A two-dimensional donor with Rashba coupling, in a Zeeman field

In effective atomic units, H = ½p² + 2(σ_xp_y − σ_yp_x) − 0.1σ_z − 1/r, with Pauli matrices σ. Enclose E, the lowest level with J_z = L_z + σ_z/2 = 1/2, in the 2D continuum.

Bounds, including intermediate ones, are rounded outwards (lower ones down, upper ones up), and each ε up to which W ≥ 0 is proved is rounded down. Gaps and percentages come from the printed numbers.

Without the attraction, H₀ has the lowest band ½p² − √((2p_y)² + (2p_x)² + 0.1²). At its minimum the spin makes an angle with the field whose cosine is 0.025, and the energy is E₀ = −2²/2 − 0.1²/8 = −2.00125.

Absorbing the coupling into a matrix gauge field costs at most (4 + 4)/2, so the diamagnetic inequality gives E ≥ −2 − 4 − 0.1 = −6.1. Giving 0.245p² to the attraction puts its lowest level in this sector, n = 1/2, at −2/0.49. Then the band of H₀ − 0.245p² starts at −2²/1.02 − 0.51·0.1²/8 ≥ −3.923. Together, E ≥ −8.005. From above, the trial function e^(−λr) with n, m, spin = 1/2, 0, ↑ has ⟨H⟩ = 0.5λ² − 2λ − 0.1, and λ = 2 gives E ≤ −2.1.

To prove E ≥ ε, show that H − ε has no negative eigenvalue. For a share t of the kinetic energy, write H − ε = [t(p² + λ²)/2 − 1/r] + W. The bracket is diagonal in the Sturmians, which are Coulomb functions with the common exponent λ and ⟨1/r⟩ = 1. Its entries are tλn − 1, with n = radial nodes + |m| + ½, so only the first few are negative. If W ≥ 0, then W ≥ WP(PWP)⁻¹PW for any projector P (Aronszajn), and with P on a few Sturmians that leaves a finite matrix. For one function φ, with w = ⟨s, Wφ⟩ on each Sturmian s, the determinant changes sign, so that one negative eigenvalue is lifted, if ⟨φ, Wφ⟩ + Σw²/(tλn − 1) < 0. Sturmians left out of a table have w = 0.

Take t = 0.383, λ = 3.5 and ε = −5.61. Then the band of H₀ − 0.1915p² starts at −2²/1.234 − 0.617·0.1²/8 ≥ −3.24227. That is at least ε + tλ²/2 = −3.264125, so W ≥ 0. For the single Sturmian φ with n, m, spin = 1/2, 0, ↑,
  Wφ = [1.07975/r − 0.515 + 2(σ_xp_y − σ_yp_x) − 0.1σ_z]φ.
The table has each operator's element between s and φ at λ = 1. By scaling, w is their sum with the weights −0.515/3.5 ≈ −0.147143, 2 and −0.1/3.5 ≈ −0.0285714, plus 1.07975 for s = φ.
s (n, m, spin) | overlap | σ_xp_y − σ_yp_x | σ_z | w | tλn − 1 | w²/(tλn − 1)
1/2, 0, ↑ | 1/2 | 0 | 1/2 | 0.99189 | −0.32975 | −2.9836
3/2, 0, ↑ | −1/2 | 0 | −1/2 | 0.087857 | 1.01075 | 0.00764
3/2, 1, ↓ | 0 | √2/2 | 0 | 1.4142 | 1.01075 | 1.9787
The last column and ⟨φ, Wφ⟩ = 0.99189 add up to −0.0054 < 0. That lifts the bracket's only negative entry, so E ≥ −5.61.

A mixture φ = Σ c·s does better, at t = 0.45, λ = 2.5 and ε = −5.12. Then the band of H₀ − 0.225p² starts at −2²/1.1 − 0.55·0.1²/8 ≥ −3.63706. That covers ε + tλ²/2 = −3.71375. With ⟨X⟩ for ⟨s, Xφ⟩ at λ = 2.5,
  w = ⟨s, Wφ⟩ = 1.375·n·c + 1.995⟨1⟩ + 2⟨σ_xp_y − σ_yp_x⟩ − 0.1⟨σ_z⟩.
s (n, m, spin) | c | ⟨1⟩ | ⟨σ_xp_y − σ_yp_x⟩ | ⟨σ_z⟩ | w | tλn − 1 | w²/(tλn − 1)
1/2, 0, ↑ | 20 | 3.6000 | −4.9497 | 3.6000 | 10.673 | −0.4375 | −260.37
3/2, 0, ↑ | 2 | −2.4000 | −1.2247 | −2.4000 | −2.8724 | 0.6875 | 12.001
3/2, 1, ↓ | −7 | −3.853590 | 14.84924 | 3.853590 | 7.1877 | 0.6875 | 75.146
5/2, 0, ↑ | −1 | −1.8000 | 4.9497 | −1.8000 | 3.0509 | 1.8125 | 5.1354
5/2, 1, ↓ | −1 | 1.42487 | 2.44949 | −1.42487 | 4.4466 | 1.8125 | 10.909
7/2, 0, ↑ | 0 | 0.60000 | 1.2247 | 0.60000 | 3.5864 | 2.9375 | 4.3786
7/2, 1, ↓ | 0 | 0.565685 | −1.73205 | −0.565685 | −2.2790 | 2.9375 | 1.7681
Here Σ cw = 149.9 and the last column sums to −151.0. Their total is negative, so E ≥ −5.12.

Now P takes all Sturmians with n ≤ N. The upper bound is Rayleigh–Ritz's in the same shells, with its own λ, and both are checked in interval arithmetic.
N | functions | λ | t | lower | upper | gap/binding | seconds, given λ
1/2 | 1 | 3.5 | 0.383 | −5.61 | −2.1 | 1.1 | 0.01
3/2 | 3 | 3 | 0.4 | −5.19 | −4.83 | 0.12 | 0.009
5/2 | 5 | 3 | 0.395 | −5.091 | −5.026 | 0.021 | 0.01
9/2 | 9 | 3 | 0.393 | −5.07362 | −5.07224 | 4.5e-4 | 0.01
13/2 | 13 | 3 | 0.393 | −5.0732369 | −5.073209 | 9.1e-6 | 0.01
19/2 | 19 | 3 | 0.39 | −5.073229241 | −5.073229165 | 2.5e-8 | 0.009
The binding energy obeys 3.071979165 ≤ E₀ − E ≤ 3.071979241, and relative gaps use its lower end. The earlier lower bounds fall short of the best upper one by 33% (diamagnetic inequality), 95.4% (shared kinetic energy), 17% (one-function projection) and 1.5% (mixture).

Perturbation theory from −2 adds −0.1 at first order, and −4 (|m| = 1) at second order. Its total, −6.10, is below the best lower bound by 33% of the binding energy.

At N = 9/2 and λ = 3, a small t leaves more Sturmians with tλn < 1, and a large t makes W ≥ 0 fail sooner:
t | 1/(tλ) | W ≥ 0 is proved up to ε = | lower
0.04 | 8.33 | −2.265 | none found
0.1 | 3.33 | −2.674 | −5.089
0.2 | 1.67 | −3.401 | −5.0766
0.393 | 0.848 | −5.065 | −5.07362
0.69 | 0.483 | −9.558 | −9.56

The best Ritz function's moments (uncertified), with the first trial's in brackets, are ⟨1/r⟩ ≈ 4.78 (4.00), ⟨r⟩ ≈ 0.394 (0.500), ⟨σ_xp_y − σ_yp_x⟩ ≈ −2.65 (0) and ⟨σ_z⟩ ≈ 0.350 (1.00). The weights of abs(m) = 0 and 1 are 0.6752 and 0.3248.

Other levels, bounded the same way:
sector | level | lower | upper | level − E ≥ | ≤
J_z = −1/2 | 1 | −5.0068 | −5.0067 | 0.0664 | 0.0666
J_z = 3/2 | 1 | −2.9472 | −2.9471 | 2.1260 | 2.1262
J_z = −3/2 | 1 | −2.9360 | −2.9358 | 2.1372 | 2.1375

The sector's lowest level of H + gσ_z is concave in g, and its slope is the mean ⟨σ_z⟩. So the chords between lower bounds at ±g and E ≤ −5.073229165 enclose that mean.
g | lower at g | lower at −g | mean ≥ | ≤
0.03 | −5.062797113 | −5.083819054 | 0.3477 | 0.3530
0.003 | −5.072178917 | −5.074281142 | 0.35008 | 0.35066
0.0003 | −5.073124138 | −5.073334360 | 0.35009 | 0.35065